H₅⁴⁺ as an irregular planar cluster: a lower bound from the local energy of a combination of Slater functions

An electron moves around these fixed nuclei, with positions (x, y, z) in bohr:
  1: charge 1 at (−1.2, −0.7, 0)
  2: charge 1 at (0.1, 0, 0)
  3: charge 1 at (1, −0.6, 0)
  4: charge 1 at (−0.8, 0.8, 0)
  5: charge 1 at (0.9, 0.5, 0)
E is the ground-state energy. In atomic units, without the constant repulsion between the nuclei, H = −∇²/2 + V, where V is the sum over the nuclei of −(charge)/(distance from the nucleus). Write Δ for ∇².
A variational calculation with many Gaussians gives E ≈ −3.7171 (computed). The task is to prove a lower bound without a basis set.

Terms that are alike share a coefficient, and are written as sums:
  Σ is over all the nuclei
  Σ_B is over nucleus 2
  Σ_D is over nucleus 4
  Σ_F is over nucleus 5
  Σ_L is over the pair (2, 3), 1.1 apart
  Σ_M is over the pair (3, 5), 1.1 apart
  Σ_N is over the pair (2, 4), 1.2 apart
  Σ_O is over the pair (1, 2), 1.5 apart
  Σ_P is over the pair (1, 4), 1.6 apart
  Σ_U is over the triple (2, 4, 5)
Inside a sum, a, b and d are the electron's distances from the first, second and third nucleus. So |∇a| = 1 and Δa = 2/a, and c = ∇a·∇b is the cosine of the angle between the directions to the two nuclei. Also r² = x² + y² + z².

For a positive function P, which may have cusps but no kink across a surface, the local energy of φ = P is
  W = Hφ/φ = V − ΔP/(2P).
For any state ψ, integration by parts gives ⟨ψ|H − W|ψ⟩ = ∫|∇ψ − ψ∇φ/φ|²/2 ≥ 0, so E ≥ inf W (Barta's inequality). If P is a linear combination of fixed functions, W ≥ a given bound is one linear constraint on the coefficients for each point, so the best bound comes from linear programs, and needs no integrals. Only a few constraints are active. Adding a multiple of f to P changes W at the rate ((V − W)f − Δf/2)/P. The sum of these rates, weighted by the active constraints' Lagrange multipliers, is the rate at which the best bound starts to change, so it gives the coefficient's sign. The exception is an f that outgrows P far away, as a negative coefficient would then make P negative. Limits are for ε → 0⁺. Where W diverges, the constraint is that its leading coefficient is not negative, and the rates are those of that coefficient. The rates use the printed coefficients. Multipliers and optimized values are only computed. The multipliers add up to 1, apart from those where W diverges, and negligible ones are left out. “Proved” means that P > 0 and W ≥ the bound were verified for all configurations by interval arithmetic on boxes, with 1/r as a coordinate far away, and with each pole bounded through its coefficient. Proved bounds are rounded down, and the gaps and their percentages come from the bounds and E as printed.

Far away, W tends to −k²/2 if P falls off as exp(−kr), so the bound can only approach E if k ≤ √(−2E) ≈ 2.73. Start with equal orbitals on all the nuclei, P = Σ(exp(−2.4a)). At a nucleus, W has a pole with coefficient 2.4/P minus the charge. For one nucleus of each kind:
  nucleus 1: P ≈ 1.061, coefficient 1.262
  nucleus 2: P ≈ 1.263, coefficient 0.900
  nucleus 3: P ≈ 1.154, coefficient 1.080
  nucleus 4: P ≈ 1.100, coefficient 1.182
  nucleus 5: P ≈ 1.193, coefficient 1.012
No pole is negative, and E ≥ −5.06 is proved, which leaves a gap of 1.3 to the computed E.

Each new term comes from a scan of simple ones, with exponents and constants sized from the variational calculation. Every candidate in turn is added, with all the coefficients roughly optimized, and is set aside if that fails or makes them very large. One of the rest is picked by how close its bound comes to the computed E, with a penalty for a long formula. The other candidates shown are sampled afterwards, favouring those that gain, but leaving out any that beat it or nearly tie. Pairs of the candidates shown are tried too, though some may be skipped. A pair is kept only if it looks clearly better than those tried that include the term picked and have no tiny coefficient. The search also tries dropping a term that it added earlier. These tries are reported only when they are adopted.

Round 1. About 230 candidates are tried for a term βf, including these:
  f = y² exp(−2.4√(0.5 + r²))/(0.5 + r²), Δf = (2/(0.5 + r²) − 16.8y²/((0.5 + r²)√(0.5 + r²)) − 14y²/(0.5 + r²)² + 5.76r²y²/(0.5 + r²)² + 12r²y²/((0.5 + r²)²√(0.5 + r²)) + 8r²y²/(0.5 + r²)³) exp(−2.4√(0.5 + r²)).
  f = y² exp(−2.4√(2 + r²))/(2 + r²), Δf = (2/(2 + r²) − 16.8y²/((2 + r²)√(2 + r²)) − 14y²/(2 + r²)² + 5.76r²y²/(2 + r²)² + 12r²y²/((2 + r²)²√(2 + r²)) + 8r²y²/(2 + r²)³) exp(−2.4√(2 + r²)).
  f = Σ_U((a + b + d) exp(−0.8a − 0.8b − 0.8d)). It outgrows P far away, so β ≥ 0.
  f = Σ_B(a² exp(−4a)), Δf = Σ_B((6 − 24a + 16a²) exp(−4a)).
With all the coefficients optimized again:
  f | best β | bound
  y² exp(−2.4√(0.5 + r²))/(0.5 + r²) | −0.24 | −5.02
  y² exp(−2.4√(2 + r²))/(2 + r²) | −3.9 | −5.00
  Σ_U((a + b + d) exp(−0.8a − 0.8b − 0.8d)) | 3.0 | −4.79
  Σ_B(a² exp(−4a)) | 3.5 | −4.68
Keep Σ_B(a² exp(−4a)), so that P = Σ(exp(−2.4a)) + β Σ_B(a² exp(−4a)).
With β = 3.5, E ≥ −4.68 is proved, which leaves a gap of 0.96.
At the optimum, the active constraints are:
  (1) (0.72, −0.05, 0), 0.58 from nucleus 5: multiplier 0.73
  (2) (0.35, 0.06, 0), 0.26 from nucleus 2: multiplier 0.27

Round 2. About 230 candidates are tried for a term γf, including these:
  f = Σ_P((a − b)² exp(−1.2a − 1.2b)), Δf = Σ_P((4(a − b)/a − 2.4(a − b)²/a − 4(a − b)/b − 2.4(a − b)²/b + 4(1 − c) + 2.88(1 + c)(a − b)²) exp(−1.2a − 1.2b)).
  f = Σ_M((a² − b²) exp(−4a)), Δf = Σ_M((−24a + 8b²/a + 16a² − 16b² + 16bc) exp(−4a)).
  f = Σ_P(exp(−2a − 2b)), Δf = Σ_P((−4/a − 4/b + 8 + 8c) exp(−2a − 2b)).
  f = x² exp(−2.4√(0.5 + r²))/(0.5 + r²), Δf = (2/(0.5 + r²) − 16.8x²/((0.5 + r²)√(0.5 + r²)) − 14x²/(0.5 + r²)² + 5.76r²x²/(0.5 + r²)² + 12r²x²/((0.5 + r²)²√(0.5 + r²)) + 8r²x²/(0.5 + r²)³) exp(−2.4√(0.5 + r²)).
  f = Σ_M((a − b)² exp(−1.2a − 1.2b)), Δf = Σ_M((4(a − b)/a − 2.4(a − b)²/a − 4(a − b)/b − 2.4(a − b)²/b + 4(1 − c) + 2.88(1 + c)(a − b)²) exp(−1.2a − 1.2b)).
With all the coefficients optimized again:
  f | rates at (1), (2) | weighted sum | best γ | bound
  Σ_P((a − b)² exp(−1.2a − 1.2b)) | −0.011, −0.033 | −0.017 | −1.6 | −4.65
  Σ_M((a² − b²) exp(−4a)) | 0.82, 0.11 | 0.63 | 0.30 | −4.58
  Σ_P(exp(−2a − 2b)) | −0.0038, −0.014 | −0.0066 | no gain (meaning under about 1% of what is left to gain)
  x² exp(−2.4√(0.5 + r²))/(0.5 + r²) | 0.29, 0.22 | 0.27 | 0.85 | −4.50
  Σ_M((a − b)² exp(−1.2a − 1.2b)) | −0.97, −0.25 | −0.78 | −1.3 | −4.49
Keep Σ_M((a − b)² exp(−1.2a − 1.2b)), so that P = Σ(exp(−2.4a)) + β Σ_B(a² exp(−4a)) + γ Σ_M((a − b)² exp(−1.2a − 1.2b)).
With γ = −1 and β = 3.6, E ≥ −4.5 is proved, which leaves a gap of 0.78.

Round 3. About 230 candidates are tried for a term δf, including these:
  f = Σ_P(a² exp(−2.4b)), Δf = Σ_P((6 − 4.8a²/b + 5.76a² − 9.6ac) exp(−2.4b)). It outgrows P far away, so δ ≥ 0.
  f = Σ_F(a² exp(−2.4a)), Δf = Σ_F((6 − 14.4a + 5.76a²) exp(−2.4a)). It outgrows P far away, so δ ≥ 0.
  f = Σ_O(exp(−1.2a − 2.4b)), Δf = Σ_O((−2.4/a − 4.8/b + 1.44(5 + 4c)) exp(−1.2a − 2.4b)).
  f = Σ_D(exp(−2.4a)), Δf = Σ_D((5.76 − 4.8/a) exp(−2.4a)).
  f = Σ_L(exp(−2.4b)/(3 + a)), Δf = Σ_L((−4.8/(b(3 + a)) + 5.76/(3 + a) − 2/(a(3 + a)²) + 4.8c/(3 + a)² + 2/(3 + a)³) exp(−2.4b)).
  f = Σ_N(exp(−1.92a − 0.48b)), Δf = Σ_N((−3.84/a − 0.96/b + 0.2304(17 + 8c)) exp(−1.92a − 0.48b)).
  f = Σ_D(a exp(−6a)), Δf = Σ_D((2/a − 24 + 36a) exp(−6a)).
With all the coefficients optimized again:
  f | best δ | bound
  Σ_P(a² exp(−2.4b)) | no gain
  Σ_F(a² exp(−2.4a)) | no gain
  Σ_O(exp(−1.2a − 2.4b)) | 0.65 | −4.44
  Σ_D(exp(−2.4a)) | no gain
  Σ_L(exp(−2.4b)/(3 + a)) | −0.47 | −4.48
  Σ_N(exp(−1.92a − 0.48b)) | 1.4 | −4.39
  Σ_D(a exp(−6a)) | −2.3 | −4.38
Keep Σ_D(a exp(−6a)), so that P = Σ(exp(−2.4a)) + β Σ_B(a² exp(−4a)) + γ Σ_M((a − b)² exp(−1.2a − 1.2b)) + δ Σ_D(a exp(−6a)).
With δ = −2, γ = −1 and β = 3.3, E ≥ −4.39 is proved, which leaves a gap of 0.67.

So far, P = Σ(exp(−2.4a)) + 3.3 Σ_B(a² exp(−4a)) − Σ_M((a − b)² exp(−1.2a − 1.2b)) − 2 Σ_D(a exp(−6a))
gives E ≥ −4.39. The gap is 18% of the binding energy, −E.

The search went further, and tried other values of k. Those steps are left out, as each gained little or was not proved, but they did lead to a better bound. The best one proved is E ≥ −4.24, which leaves a gap of 0.52, and comes from
  P = Σ(exp(−2.4a)) + 2.9 Σ_B(a² exp(−4a)) − Σ_M((a − b)² exp(−1.2a − 1.2b)) − 2 Σ_D(a exp(−6a)) + 0.6 Σ_U(exp(−0.8a − 0.8b − 0.8d)) + 2 Σ_O(ab exp(−2a − 2b)).